From D towards DQG, one inequality at a time: NClN⁺ with N1–Cl–N2 at 120°, (4e, 4o)

The model geometry is linear, with these bond lengths in Å: each N–Cl 1.46. From there the angle N1–Cl–N2 is set to 120°. H is the Coulomb Hamiltonian of 4 electrons in the 4 natural orbitals of a ¹A₁ CASSCF/cc-pVDZ solution, with 13 inner orbitals (7 a₁, 2 b₁, 4 b₂) kept full. This finite model is defined by its integrals in double precision, and its lower bounds say nothing about the continuum.

Orbitals (C2v labels; main atomic weights):
1 (a₂): nonbonding π; N 2p 97%
2 (a₁): nonbonding; N 2p 94%
3 (b₂): nonbonding; N 2p 98%
4 (b₁): π*(N–Cl); N 2p 80%, Cl 3p 20%

The determinant Φ with occupations |2200⟩ lies at −567.4562 hartree. E is H's lowest singlet eigenvalue, in millihartree (mEh) from there, and −E will be called the correlation energy. Starting from the D lower bound, how much does each short violated inequality of type Q or G buy?

Energy bounds are rounded outwards (lower ones down, upper ones up). The gaps and percentages that follow come from the printed numbers.

⟨H⟩ is linear in the one- and two-electron density matrices (the moments), so its minimum under conditions that every state obeys is a lower bound, here certified in interval arithmetic. The minimizing moments are called the optimum. With annihilators a, occupations n = a†a and their total N, ⟨B†B⟩ ≥ 0 for any linear combination B of monomials aa (D), a†a† (Q) or a†a (G). The moments are spin-invariant, and obey the sum rules ⟨X(N − 4)⟩ = ⟨XS_z⟩ = 0 for X = 1 or a†a.

Full CI (8 ¹A₁ functions) gives a state Ψ with the leading weights |2200⟩ 0.4351, |2020⟩ 0.3209, |1111⟩ 0.0960, |0202⟩ 0.0746, |0022⟩ 0.0727, |0220⟩ 0.0006 and occupations 1.608, 1.117, 0.885, 0.391. With such a weight, Φ may lie well above the Hartree–Fock determinant, which would make relative gaps look smaller. Ψ proves E ≤ −287.53 and is numerically exact, so a lower bound's gap to that is its own slack. D gives E ≥ −969.3, a gap of 237% of the correlation energy, and DQG gives E ≥ −292.76 (1.8%, in 0.02 s). Each step below finds a few monomials that expose a violation in the last optimum, imposes the condition on all their combinations (a small block of its matrix), and minimizes again. Progress is given as a share of the way from D to DQG. Moments are uncertified, and those of the D optimum include the occupations 0.001, 1.999, 1.999, 0.001.

Step 1. The optimum violates G on orbitals 2, 3 [nonbonding]. Take B₁ = a†₃↓a₂↓ and B₂ = a†₂↑a₃↑.
rounded mean of | Ψ | D
B₁†B₁ = n₂↓(1−n₃↓) = n₂↓ − n₂↓n₃↓ | 0.526 | 0.000
B₂†B₂ = (1−n₂↑)n₃↑ = n₃↑ − n₂↑n₃↑ | 0.410 | 0.000
B₁†B₂ = a†₂↓a₃↓a†₂↑a₃↑ = a†₂↑a†₂↓a₃↓a₃↑ | −0.447 | −1.499
In the last column B₁ has a mean square of about zero, which by Cauchy–Schwarz leaves no room for such a cross term. For B = B₁ + B₂, ⟨B†B⟩ = 0.000 + 0.000 − 2×1.499 = −2.998, against 0.042 in Ψ. Then E ≥ −903.2, up by 66.1, and 9.8% of the way.

Step 2. The optimum violates G on orbitals 1 [nonbonding π] and 2 [nonbonding]. For B = a†₂↑a₁↓, B†B = n₁↓(1−n₂↑) = n₁↓ − n₁↓n₂↑ has the mean 0.326 in Ψ, but −0.446 in that optimum. Then E ≥ −898.8, up by 4.4, and 10% of the way.

Step 3. The optimum violates G on orbitals 1 [nonbonding π], 2, 3 [nonbonding] and 4 [π*(N–Cl)]. Take B₁ = a†₃↑a₄↓ and B₂ = a†₂↑a₁↓.
rounded mean of | Ψ | after step 2
B₁†B₁ = (1−n₃↑)n₄↓ = n₄↓ − n₃↑n₄↓ | 0.080 | 0.002
B₂†B₂ = n₁↓(1−n₂↑) = n₁↓ − n₁↓n₂↑ | 0.326 | 0.000
B₁†B₂ = a†₄↓a₃↑a†₂↑a₁↓ = a†₂↑a†₄↓a₃↑a₁↓ | 0.060 | 0.370
In the last column B₂ has a mean square of about zero, which by Cauchy–Schwarz leaves no room for such a cross term. For B = B₁ − B₂, ⟨B†B⟩ = 0.002 + 0.000 − 2×0.370 = −0.738, against 0.286 in Ψ. Then E ≥ −876.2, up by 22.6, and 14% of the way.

Step 4. The optimum violates G on orbitals 1 [nonbonding π] and 2 [nonbonding]. Take B₁ = a†₂↑a₁↓ and B₂ = a†₁↑a₂↓.
rounded mean of | Ψ | after step 3
B₁†B₁ = n₁↓(1−n₂↑) = n₁↓ − n₁↓n₂↑ | 0.326 | 0.111
B₂†B₂ = (1−n₁↑)n₂↓ = n₂↓ − n₁↑n₂↓ | 0.080 | 0.037
B₁†B₂ = a†₁↓a₂↑a†₁↑a₂↓ = −a†₁↑a†₁↓a₂↓a₂↑ | −0.016 | −0.561
In the last column the cross term's size exceeds the Cauchy–Schwarz limit √(0.111×0.037) = 0.064. For B = B₁ + B₂, ⟨B†B⟩ = 0.111 + 0.037 − 2×0.561 = −0.974, against 0.374 in Ψ. Then E ≥ −874.7, up by 1.5, and 14% of the way.

Step 5. The optimum violates G on orbitals 1 [nonbonding π], 2, 3 [nonbonding] and 4 [π*(N–Cl)]. Take B₁ = a†₃↓a₂↓, B₂ = a†₂↑a₃↑ and B₃ = a†₁↑a₄↑.
rounded mean of | Ψ | after step 4
B₁†B₁ = n₂↓(1−n₃↓) = n₂↓ − n₂↓n₃↓ | 0.526 | 0.543
B₂†B₂ = (1−n₂↑)n₃↑ = n₃↑ − n₂↑n₃↑ | 0.410 | 0.453
B₃†B₃ = (1−n₁↑)n₄↑ = n₄↑ − n₁↑n₄↑ | 0.164 | 0.388
B₁†B₂ = a†₂↓a₃↓a†₂↑a₃↑ = a†₂↑a†₂↓a₃↓a₃↑ | −0.447 | −0.496
B₁†B₃ = a†₂↓a₃↓a†₁↑a₄↑ = −a†₁↑a†₂↓a₄↑a₃↓ | −0.099 | −0.412
B₂†B₃ = a†₃↑a₂↑a†₁↑a₄↑ = −a†₁↑a†₃↑a₄↑a₂↑ | 0.089 | −0.154
For B = B₁ + B₂ + B₃, the last column gives ⟨B†B⟩ = 0.543 + 0.453 + 0.388 − 2×0.496 − 2×0.412 − 2×0.154 = −0.740, against 0.186 in Ψ. Then E ≥ −857.9, up by 16.8, and 16% of the way.

Step 6. The optimum violates G on orbitals 1 [nonbonding π], 2, 3 [nonbonding] and 4 [π*(N–Cl)]. Take B₁ = a†₄↓a₃↓ and B₂ = a†₁↑a₂↑.
rounded mean of | Ψ | after step 5
B₁†B₁ = n₃↓(1−n₄↓) = n₃↓ − n₃↓n₄↓ | 0.364 | 0.018
B₂†B₂ = (1−n₁↑)n₂↑ = n₂↑ − n₁↑n₂↑ | 0.118 | 0.009
B₁†B₂ = a†₃↓a₄↓a†₁↑a₂↑ = a†₁↑a†₃↓a₄↓a₂↑ | −0.149 | −0.287
In the last column the cross term's size exceeds the Cauchy–Schwarz limit √(0.018×0.009) = 0.013. For B = B₁ + B₂, ⟨B†B⟩ = 0.018 + 0.009 − 2×0.287 = −0.547, against 0.184 in Ψ. Then E ≥ −849.3, up by 8.6, and 18% of the way.

Step 7. The optimum violates G on orbitals 2 [nonbonding] and 4 [π*(N–Cl)]. Take B₁ = a†₂↑a₄↓ and B₂ = a†₄↑a₂↓.
rounded mean of | Ψ | after step 6
B₁†B₁ = (1−n₂↑)n₄↓ = n₄↓ − n₂↑n₄↓ | 0.084 | 0.064
B₂†B₂ = n₂↓(1−n₄↑) = n₂↓ − n₂↓n₄↑ | 0.447 | −0.046
B₁†B₂ = a†₄↓a₂↑a†₄↑a₂↓ = −a†₄↑a†₄↓a₂↓a₂↑ | 0.012 | 0.322
The last column's −0.046 for B₂ is already impossible, and the cross term makes it worse. For B = B₁ − B₂, ⟨B†B⟩ = 0.064 − 0.046 − 2×0.322 = −0.626, against 0.507 in Ψ. Then E ≥ −846.8, up by 2.5, and 18% of the way.

Step 8. The optimum violates G on orbitals 1 [nonbonding π], 2, 3 [nonbonding] and 4 [π*(N–Cl)]. Take B₁ = a†₄↓a₁↓, B₂ = a†₂↓a₃↓ and B₃ = a†₁↑a₄↑.
rounded mean of | Ψ | after step 7
B₁†B₁ = n₁↓(1−n₄↓) = n₁↓ − n₁↓n₄↓ | 0.772 | 0.503
B₂†B₂ = (1−n₂↓)n₃↓ = n₃↓ − n₂↓n₃↓ | 0.410 | 0.438
B₃†B₃ = (1−n₁↑)n₄↑ = n₄↑ − n₁↑n₄↑ | 0.164 | 0.341
B₁†B₂ = a†₁↓a₄↓a†₂↓a₃↓ = −a†₁↓a†₂↓a₄↓a₃↓ | 0.067 | −0.171
B₁†B₃ = a†₁↓a₄↓a†₁↑a₄↑ = a†₁↑a†₁↓a₄↓a₄↑ | −0.333 | −0.493
B₂†B₃ = a†₃↓a₂↓a†₁↑a₄↑ = −a†₁↑a†₃↓a₄↑a₂↓ | −0.060 | −0.486
For B = B₁ + B₂ + B₃, the last column gives ⟨B†B⟩ = 0.503 + 0.438 + 0.341 − 2×0.171 − 2×0.493 − 2×0.486 = −1.018, against 0.694 in Ψ. Then E ≥ −682.6, up by 164.2, and 42% of the way.

Step 9. The optimum violates G on orbitals 1 [nonbonding π] and 3 [nonbonding]. Take B₁ = a†₁↑a₃↓ and B₂ = a†₃↑a₁↓.
rounded mean of | Ψ | after step 8
B₁†B₁ = (1−n₁↑)n₃↓ = n₃↓ − n₁↑n₃↓ | 0.085 | 0.059
B₂†B₂ = n₁↓(1−n₃↑) = n₁↓ − n₁↓n₃↑ | 0.446 | 0.059
B₁†B₂ = a†₃↓a₁↑a†₃↑a₁↓ = −a†₃↑a†₃↓a₁↓a₁↑ | 0.019 | 0.277
In the last column the cross term's size exceeds the Cauchy–Schwarz limit √(0.059×0.059) = 0.059. For B = B₁ − B₂, ⟨B†B⟩ = 0.059 + 0.059 − 2×0.277 = −0.436, against 0.493 in Ψ. Then E ≥ −681.5, up by 1.1, and 43% of the way.

Step 10. The optimum violates G on orbitals 1 [nonbonding π], 2, 3 [nonbonding] and 4 [π*(N–Cl)]. Take B₁ = a†₄↑a₂↓ and B₂ = a†₁↑a₃↓.
rounded mean of | Ψ | after step 9
B₁†B₁ = n₂↓(1−n₄↑) = n₂↓ − n₂↓n₄↑ | 0.447 | 0.061
B₂†B₂ = (1−n₁↑)n₃↓ = n₃↓ − n₁↑n₃↓ | 0.085 | 0.019
B₁†B₂ = a†₂↓a₄↑a†₁↑a₃↓ = a†₁↑a†₂↓a₄↑a₃↓ | 0.099 | 0.215
In the last column the cross term's size exceeds the Cauchy–Schwarz limit √(0.061×0.019) = 0.034. For B = B₁ − B₂, ⟨B†B⟩ = 0.061 + 0.019 − 2×0.215 = −0.350, against 0.334 in Ψ. Then E ≥ −680.7, up by 0.8, and 43% of the way.

Some later steps, taken in the same way:
step | type | the block's lowest eigenvalue | E ≥ | of the way | gap over −E
15 | G | −0.11 | −663.2 | 45% | 131%
20 | G | −0.0045 | −657.6 | 46% | 129%
21 | G | −0.000018 | −657.6 | 46% | 129%

At step 10, withdrawing the block of step 1, 2, 3, 4, 5, 6, 7, 8, 9 or 10 would cost under 0.1, under 0.1, 8.1, under 0.1, 159.1, under 0.1, under 0.1, 138.1, 0.7 or 0.8 mEh. After step 21 the search finds nothing more to add. After step 21, the whole matrix still has an eigenvalue of −0.72 in G.